Proving the ground-state spin of a seven-site cluster with nine bonds as a site energy varies

The seven sites have one orbital each, and the nine bonds are 1–2–3, 4–5–6–7, 1–3, 1–4, 1–7 and 4–7. The Hamiltonian is H = −t Σ hᵢⱼ + U Σ nᵢ↑nᵢ↓, where hᵢⱼ = Σσ (c†ᵢσ cⱼσ + h.c.) hops along a bond. Here t = −1 and U = 8, so energies are in units of |t|.

Let H(λ) be this Hamiltonian with the energy of sites 2 and 3 raised by λ. E(S) is the finite model's lowest energy with six electrons and total spin S. Which spin is lowest at each point of 0.5 ≤ λ ≤ 4?

Lower bounds are rounded down, intervals where the spin is proved are rounded inwards, and those that contain a crossing outwards. Percentages come from the printed intervals.

Values on a grid prove nothing in between, but each E is a minimum of functions linear in λ, and so is concave. It therefore lies above the chord through any two lower bounds, between their points, and below the straight line ⟨H(λ)⟩ of any one trial state, whose slope is that state's occupation of the shifted sites. The lower bounds below come from verified Cholesky factorizations (the numbers of multiplets are 490 for S = 0 and 588 for S = 1; 2.3 s in all), and the lines from the lowest state at each point, rounded upwards.

λ | E(0) ≥ | line above E(0) | E(1) ≥ | line above E(1) | other spins ≥
0.5 | −3.2933 | −4.0635 + 1.5407λ | −3.2783 | −4.0531 + 1.5499λ | −2.6942
1 | −2.5557 | −3.9672 + 1.4117λ | −2.5410 | −3.943 + 1.4022λ | −1.9855
1.25 | −2.2102 | −3.9027 + 1.3541λ | −2.1986 | −3.8717 + 1.3387λ | −1.6571
1.5 | −1.8781 | −3.8333 + 1.3036λ | −1.8708 | −3.7981 + 1.285λ | −1.3415
1.8 | −1.4950 | −3.7494 + 1.2526λ | −1.4935 | −3.7128 + 1.2331λ | −0.9759
2 | −1.2474 | −3.6952 + 1.224λ | −1.2497 | −3.6597 + 1.2051λ | −0.7385
2.22 | −0.9812 | −3.6383 + 1.197λ | −0.9876 | −3.6054 + 1.1793λ | −0.4821
2.5 | −0.6502 | −3.5711 + 1.1685λ | −0.6612 | −3.5427 + 1.1527λ | −0.1616
3 | −0.0762 | −3.4656 + 1.1299λ | −0.0943 | −3.4469 + 1.1176λ | 0.3981
4 | 1.0277 | −3.3041 + 1.083λ | 1.0001 | −3.3028 + 1.0758λ | 1.4846

The lines above E(1) from λ = 3 and 4 meet at λ ≈ 3.4474, at a height of 0.4059. The nearest rival chord, under E(0), is at 0.4177 there and clears both ends too, so S = 1 on that whole interval. Between λ = 1 and 0.5, the chord under E(1) minus the line −3.9672 + 1.4117λ above E(0) goes from 0.0145 to −0.01695, which gives S = 0 from 1 down to 0.77. Between λ = 2 and 1.8, the chord under E(0) minus the line −3.6597 + 1.2051λ above E(1) goes from 0.0021 to −0.00448, which gives S = 1 from 2 down to 1.94. The points were chosen one at a time, each near the middle of a stretch that was still open, skipping any where the two lowest E(S) nearly tie numerically at both ends. Using every interval's chords and the lines from its two ends, they decide this much:

point added | proved | share of the range left open
0.5 and 4 | S = 0 on (0.5, 0.54); S = 1 on (3.83, 4) | 94%
2 | S = 0 on (0.5, 0.57); S = 1 on (1.99, 2.03) and (3.56, 4) | 84%
3 | S = 0 on (0.5, 0.57); S = 1 on (1.99, 2.06) and (2.67, 4) | 58%
1 | S = 0 on (0.5, 0.72) and (0.77, 1.12); S = 1 on (1.98, 2.06) and (2.67, 4) | 43%
1.5 | S = 0 on (0.5, 0.72), (0.77, 1.2) and (1.31, 1.61); S = 1 on (1.97, 2.06) and (2.67, 4) | 32%
2.5 | S = 0 on (0.5, 0.72), (0.77, 1.2) and (1.31, 1.61); S = 1 on (1.97, 2.19) and (2.25, 4) | 17%
1.8 | S = 0 on (0.5, 0.72), (0.77, 1.2) and (1.31, 1.83); S = 1 on (1.94, 2.19) and (2.25, 4) | 9.4%
1.25 | S = 0 on (0.5, 0.72) and (0.77, 1.83); S = 1 on (1.94, 2.19) and (2.25, 4) | 6.3%
2.22 | S = 0 on (0.5, 0.72) and (0.77, 1.83); S = 1 on (1.94, 4) | 4.6%

The singlet and the triplet cross somewhere in 1.83 ≤ λ ≤ 1.94. At λ = 1.8 their lines' slopes are 1.2526 and 1.2331, so raising λ favours the triplet.